Building Bazley's bound for ¹Σg⁺, ³Σu⁺ and ¹Σu⁺ in Li₂⁴⁺ beside two charges −1/2 (line, R = 0.8 bohr)

Two electrons move in the continuum around fixed point charges: X(1), Li(1), Li(2) and X(2) lie on a line in that order, with spacing R, where R = 0.8. In atomic units Ĥ = h₁ + h₂ + 1/r₁₂, with h = −∇²/2 + (1/2)/r_X(1) − 3/r_Li(1) − 3/r_Li(2) + (1/2)/r_X(2). Energies omit the Coulomb energy among the centres, −2·(3/2)/0.8 + 9/0.8 − 2·(3/2)/1.6 + (1/4)/2.4 ≈ 5.729. The point group is D∞h, of whose rotations about the z axis only multiples of 45° are used to sort the states. In each of the sectors ¹Σg⁺ (totally symmetric), ³Σu⁺ (transforming like z) and ¹Σu⁺, the levels are E₀ ≤ E₁ ≤ …, with each multiplet counted once. Which configurations carry the lower bound on E₀?

Bounds are rounded outwards (lower ones down, upper ones up). Gaps and percentages come from the printed numbers.

The states of h below −0.64 are counted by the eigenvalues above 1 of its Birman–Schwinger kernel. Expanding that in 2024 Sturmians, with a bound on the rest, shows that eigenvalue number 31 is at most 0.945, so there are only 30: 6×σg + 4×σu + 4×πu + 2×πg + 2×δg + φu + δu. Gaussian orbitals |i⟩ approximate those, and πu + πg + σu + 2×σg more, marked °, allow for correlation. Bounds on their residuals prove h ≥ Σ eᵢ|i⟩⟨i| − 0.64(1 − P), where P projects on all 37. These are the main ones used below, with their radius about the centre of |charge|, their mean inverse distance from each kind of centre (which shows where they sit) and their e:

orbital | √⟨r²⟩ | ⟨1/r_X(1)⟩ | ⟨1/r_Li(1)⟩ | e
1σg | 0.566 | 0.88 | 2.32 | −8.241
1σu | 0.739 | 0.98 | 2.21 | −5.216
2σg | 1.66 | 0.62 | 0.82 | −2.428
2σu | 2.2 | 0.58 | 0.65 | −1.672
3σg | 2.1 | 0.69 | 0.64 | −1.415
4σg | 3.4 | 0.36 | 0.42 | −1.164
3σu | 4.3 | 0.32 | 0.35 | −0.889
6σg | 5.8 | 0.23 | 0.25 | −0.683
5σu° | 1.5 | 0.85 | 2.40 | 0.162
7σg° | 1.5 | 0.89 | 1.95 | 0.192
8σg° | 2.0 | 0.71 | 1.87 | 0.391

Without repulsion a configuration has its bare energy, the sum of its e. A state with an electron outside P is only known to lie above −8.241 − 0.64 = −8.881, a ceiling on every bound from these orbitals. Bazley's projection restores part of the repulsion: by Cauchy–Schwarz, 1/r₁₂ is at least the operator that is (Q r₁₂ Q)⁻¹ on a set Q of configurations and 0 elsewhere, so that replacement lowers every level. A bound is set either by an eigenvalue of the matrix inside Q or by something left outside. Q starts from the lowest configuration. Each later step adds the lowest one outside if that holds the bound down, and otherwise the one that gains most at that step. The first few give a certificate: with their bare energies D on a diagonal and a rounded matrix M ≥ Q r₁₂ Q, completing squares in D + M⁻¹ − x leaves as many negative ones as there are eigenvalues below x. That is done with the exact M⁻¹ and shown rounded, without terms under 0.0005, and rounding M and x can leave it a little below the table's row for the same configurations. The conclusions use each table's last row, and not these short certificates.

¹Σg⁺ has 8·9/2 (σg⊗σg) + 5·6/2 (σu⊗σu) + 5·6/2 (πu⊗πu) + 3·4/2 (πg⊗πg) + 2·3/2 (δg⊗δg) + 1·2/2 (φu⊗φu) + 1·2/2 (δu⊗δu) = 77 configurations. From above, 128 correlated Gaussians give −14.7774, which leaves 1.7046 to recover from bare (1σg)².

added to Q | its bare energy | bound set by | E₀ ≥ | recovered
(1σg)² | −8.241 − 8.241 = −16.482 | Q's matrix | −15.109 | 80.5%
(1σu)² | −5.216 − 5.216 = −10.432 | Q's matrix | −15.054 | 83.8%
1σg 2σg | −8.241 − 2.428 = −10.669 | Q's matrix | −15.025 | 85.5%
1σg 8σg° | −8.241 + 0.391 = −7.850 | Q's matrix | −15.001 | 86.9%
1σg 4σg | −8.241 − 1.164 = −9.405 | Q's matrix | −14.986 | 87.8%
1σg 6σg | −8.241 − 0.683 = −8.924 | Q's matrix | −14.970 | 88.7%
1σu 5σu° | −5.216 + 0.162 = −5.054 | Q's matrix | −14.959 | 89.3%
all 77 |  | Q's matrix | −14.875 | 94.3%

For the first three, with x = −15.028:

rows of M | rows of M⁻¹, to four decimals | diagonal of D + M⁻¹ − x
0.729  −0.179  −0.169 | 1.4719  0.2728  0.1432 | 0.0179
−0.179  0.936  0.057 | 0.2728  1.1212  −0.0109 | 5.7172
−0.169  0.057  1.628 | 0.1432  −0.0109  0.6295 | 4.9885

The quadratic form is about 5.717(v₂ + 0.048v₁ − 0.002v₃)² + 4.988(v₃ + 0.029v₁)² + 0.0008v₁². Outside Q nothing is below 1σg 3σg at −9.656, so E₀ ≥ −15.028, against the table's −15.025.

³Σu⁺ has 8·5 (σg⊗σu) + 5·3 (πu⊗πg) + 2·1 (δg⊗δu) = 57 configurations. From above, 256 correlated Gaussians give −12.3598, which leaves 1.0972 to recover from bare 1σg 1σu.

added to Q | its bare energy | bound set by | E₀ ≥ | recovered
1σg 1σu | −8.241 − 5.216 = −13.457 | Q's matrix | −12.481 | 89.0%
1σu 7σg° | −5.216 + 0.192 = −5.024 | Q's matrix | −12.465 | 90.4%
1σu 2σg | −5.216 − 2.428 = −7.644 | Q's matrix | −12.454 | 91.4%
1σg 5σu° | −8.241 + 0.162 = −8.079 | Q's matrix | −12.444 | 92.3%
1σg 2σu | −8.241 − 1.672 = −9.913 | Q's matrix | −12.433 | 93.3%
1σg 3σu | −8.241 − 0.889 = −9.130 | Q's matrix | −12.425 | 94.1%
1σu 3σg | −5.216 − 1.415 = −6.631 | Q's matrix | −12.421 | 94.4%
all 57 |  | Q's matrix | −12.382 | 98.0%

For the first three, with x = −12.455:

rows of M | rows of M⁻¹, to four decimals | diagonal of D + M⁻¹ − x
1.025  −0.154  −0.147 | 1.0059  0.1178  0.0875 | 0.0039
−0.154  1.330  −0.020 | 0.1178  0.7658  0.0190 | 8.1968
−0.147  −0.020  1.717 | 0.0875  0.0190  0.5901 | 5.4011

The quadratic form is about 8.197(v₂ + 0.014v₁ + 0.002v₃)² + 5.401(v₃ + 0.016v₁)² + 0.0008v₁². Outside Q nothing is below 1σg 2σu at −9.913, so E₀ ≥ −12.455, against the table's −12.454.

¹Σu⁺ has 8·5 (σg⊗σu) + 5·3 (πu⊗πg) + 2·1 (δg⊗δu) = 57 configurations. From above, 256 correlated Gaussians give −11.5512, which leaves 1.9058 to recover from bare 1σg 1σu.

added to Q | its bare energy | bound set by | E₀ ≥ | recovered
1σg 1σu | −8.241 − 5.216 = −13.457 | Q's matrix | −11.954 | 78.9%
1σg 5σu° | −8.241 + 0.162 = −8.079 | Q's matrix | −11.916 | 80.9%
1σg 2σu | −8.241 − 1.672 = −9.913 | Q's matrix | −11.875 | 83.0%
1σg 3σu | −8.241 − 0.889 = −9.130 | Q's matrix | −11.848 | 84.4%
1σu 7σg° | −5.216 + 0.192 = −5.024 | Q's matrix | −11.829 | 85.4%
1σu 8σg° | −5.216 + 0.391 = −4.825 | Q's matrix | −11.817 | 86.1%
1σu 2σg | −5.216 − 2.428 = −7.644 | Q's matrix | −11.801 | 86.9%
all 57 |  | Q's matrix | −11.709 | 91.7%

For the first three, with x = −11.878:

rows of M | rows of M⁻¹, to four decimals | diagonal of D + M⁻¹ − x
0.666  −0.156  −0.176 | 1.6028  0.2456  0.1655 | 0.0238
−0.156  1.220  −0.300 | 0.2456  0.8864  0.1438 | 4.6854
−0.176  −0.300  2.150 | 0.1655  0.1438  0.4987 | 2.4637

The quadratic form is about 4.685(v₂ + 0.052v₁ + 0.031v₃)² + 2.459(v₃ + 0.064v₁)² + 0.0007v₁². Outside Q nothing is below 1σg 3σu at −9.130, so E₀ ≥ −11.878, against the table's −11.875.

Taking out of the full Q every configuration with an orbital of one symmetry lowers the bounds by:

orbitals | ¹Σg⁺ | ³Σu⁺ | ¹Σu⁺
σg | 1.607 (to bare (1σg)²) | 1.075 (to bare 1σg 1σu) | 1.748 (to bare 1σg 1σu)
σu | 0.087 | 1.075 (to bare 1σg 1σu) | 1.748 (to bare 1σg 1σu)
πu | 0.039 | 0.009 | 0.040
πg | 0.004 | 0.009 | 0.040
δg | under 0.001 | under 0.001 | under 0.001
φu | under 0.001 | unused | unused
δu | under 0.001 | under 0.001 | under 0.001

The full bounds took 54 s. In the vector that attains each (uncertified), the slack comes from the projected repulsion and from replacing h by e. Those two parts reach from the unrounded bound up to that vector's own true energy, and so need not add up to the gap to the Gaussians' upper bound. That gap is also given relative to the ionization energy (the ion's ground energy, from a separate trial function, less this level's upper bound: −8.239 + 14.777 = 6.538 for ¹Σg⁺, −8.239 + 12.359 = 4.120 for ³Σu⁺, −8.239 + 11.551 = 3.312 for ¹Σu⁺).

sector | leading weights | true − projected repulsion | ⟨h₁ + h₂⟩ − bare | gap
¹Σg⁺ | (1σg)² 0.991, (1σu)² 0.0039, 1σg 2σg 0.0025 | 1.6432 − 1.5452 = 0.0980 | 0.0086 | 0.0976 (1.5%)
³Σu⁺ | 1σg 1σu 0.996, 1σg 2σu 0.0010, 1σg 5σu° 0.00067 | 1.0720 − 1.0555 = 0.0165 | 0.0090 | 0.0222 (0.54%)
¹Σu⁺ | 1σg 1σu 0.980, 1σg 2σu 0.0092, 1σg 5σu° 0.0058 | 1.8009 − 1.6518 = 0.1491 | 0.0389 | 0.1578 (4.8%)